An electron and a repulsive charge in a hard sphere with an axial octupole and a magnetic field

In atomic units and without spin, H = ½(p + A)² + 1/r + 0.3(2z³ − 3x²z − 3y²z), with A = 2(−y, x, 0), in the continuum ball r < 2, with ψ = 0 at its wall. Enclose E, the lowest level with L_z = 0. Levels are counted within that sector.

Bounds are rounded outwards (lower ones and floors down, upper ones up). Gaps come from the printed numbers.

Split off U = 0.3(2z³ − 3x²z − 3y²z) + 2(x² + y²), which is at least −4.8 in the ball. The rest, including 2L_z, separates, and local energies bound its first levels:
level | orbital | at least | with U = −4.8
1 | 1s | 2.363 | −2.437
2 | 2p | 3.430 | −1.370
3 | 3d | 4.961 | 0.161
4 | 2s | 6.433 | 1.633
5 | 4f | 6.858 | 2.058
6 | 3p | 8.619 | 3.819
7 | 5g | 9.087 | 4.287
8 | 4d | 11.351 | 6.551

Try f = (2 − r)Y(0, 0), where Y(ℓ, m) are normalized spherical harmonics with Condon–Shortley signs.
  (2z³ − 3x²z − 3y²z)Y(0, 0) = r³[(2√7/7)Y(3, 0)], and ⟨r³⟩ = 10/7.
  (x² + y²)Y(0, 0) = r²[(2/3)Y(0, 0) − (2√5/15)Y(2, 0)], and ⟨r²⟩ = 8/7.
With ⟨½p²⟩ = 5/4 and ⟨1/r⟩ = 5/4, E ≤ 1.25 + 1.25 + 32/21 ≤ 4.024, and the variance is 2.864. Temple's bound E ≥ ⟨H⟩ − variance/(ρ − ⟨H⟩) needs a floor ρ under level 2 but above ⟨H⟩, and −1.370 is too low.

To raise it, replace U by sU − 4.8(1 − s), so that every level rises with s. A floor ρ for one level then stays valid at larger s. There, each negative root of (H − ρ)v = μ(H − ρ)²v in a basis gives a floor ρ + 1/μ for one of the levels below (Lehmann). With 105 polynomials, and each s chosen beforehand from their Ritz values:
s | floor used | new floors, from level 1 | seconds, given the matrices
0.3 | 6.551 for level 8 | −0.521, 0.406, 2.081, 3.574, 4.084, 5.586, 6.353 | 0.006
0.4 | 6.353 for level 7 | 0.096, 0.982, 2.704, 4.222, 4.753, 6.180 | 0.007
0.6 | 6.180 for level 6 | 1.300, 2.113, 3.921, 5.524, 6.072 | 0.007
0.65 | 6.072 for level 5 | 1.595, 2.392, 4.220, 5.851 | 0.008
0.9 | 5.851 for level 4 | 3.024, 3.780, 5.684 | 0.004
1 | 5.684 for level 3 | 3.574, 4.334 | 0.004
With ρ = 4.334 as the floor for level 2, the single function f gives E ≥ 4.0238 − 2.864/0.3102 ≥ −5.3. Four orthogonal functions, each normalized, do better:
function | row of H | row of H² | coefficient
(2 − r)Y(0, 0) | 4.024, 0, −0.823, 0.447 | 19.055, −0.862, −9.804, 6.468 | 10
r(2 − r)Y(1, 0) | 0, 4.833, 0.524, −0.965 | −0.862, 27.721, 6.294, −14.685 | −1
r²(2 − r)Y(2, 0) | −0.823, 0.524, 7.189, 0.445 | −9.804, 6.294, 66.201, 5.504 | 2
r³(2 − r)Y(3, 0) | 0.447, −0.965, 0.445, 9.819 | 6.468, −14.685, 5.504, 128.689 | −1
That mixture has ⟨H⟩ ≈ 398.142/106 ≈ 3.756, ⟨H²⟩ ≈ 1745.872/106 ≈ 16.470 and variance 2.36, so −0.4 ≤ E ≤ 3.8.

Lehmann's lower bound is Temple's for the best mixture. Here it and Ritz's upper bound use polynomials in r, x, y and z that vanish at the wall, and Δ ≈ 0.760 is the distance to level 2.
degree | functions | Lehmann from 4.334 | Ritz | gap/Δ | seconds, given the matrices
1 | 1 | −5.3 | 4.1 | 12 | 0.003
2 | 3 | −4.7 | 4.0 | 11 | 0.004
3 | 6 | 2.4 | 3.8 | 1.8 | 0.004
4 | 10 | 3.41 | 3.64 | 0.30 | 0.004
5 | 15 | 3.521 | 3.597 | 0.10 | 0.005
7 | 28 | 3.5731 | 3.5756 | 0.0033 | 0.004
9 | 45 | 3.57378 | 3.57420 | 5.5e-4 | 0.005
11 | 66 | 3.574059 | 3.574140 | 1.1e-4 | 0.007
14 | 105 | 3.57413805 | 3.57413842 | 4.9e-7 | 0.01
The first floor, −1.370, is below E itself.

The best function has ⟨2z³ − 3x²z − 3y²z⟩ ≈ −0.965 (f has 0) and ⟨x² + y²⟩ ≈ 0.462 (f has 0.762), and its largest weights are 0.7864 on Y(0, 0), 0.1005 on Y(2, 0), 0.0815 on Y(1, 0), 0.0246 on Y(3, 0) and 0.0053 on Y(4, 0) (uncertified).

Scaling the applied fields:
factor | steps in s | level 2's floor before | after | lower | upper
0.1 | 1 | 2.950 | 3.441 | 2.38065 | 2.38066
0.3 | 1 | 1.990 | 3.448 | 2.51241 | 2.51242
0.7 | 4 | 0.070 | 3.897 | 3.07295 | 3.07296
1 | 6 | −1.370 | 4.334 | 3.57413 | 3.57414
1.3 | 8 | −2.810 | 4.915 | 3.97944 | 3.97946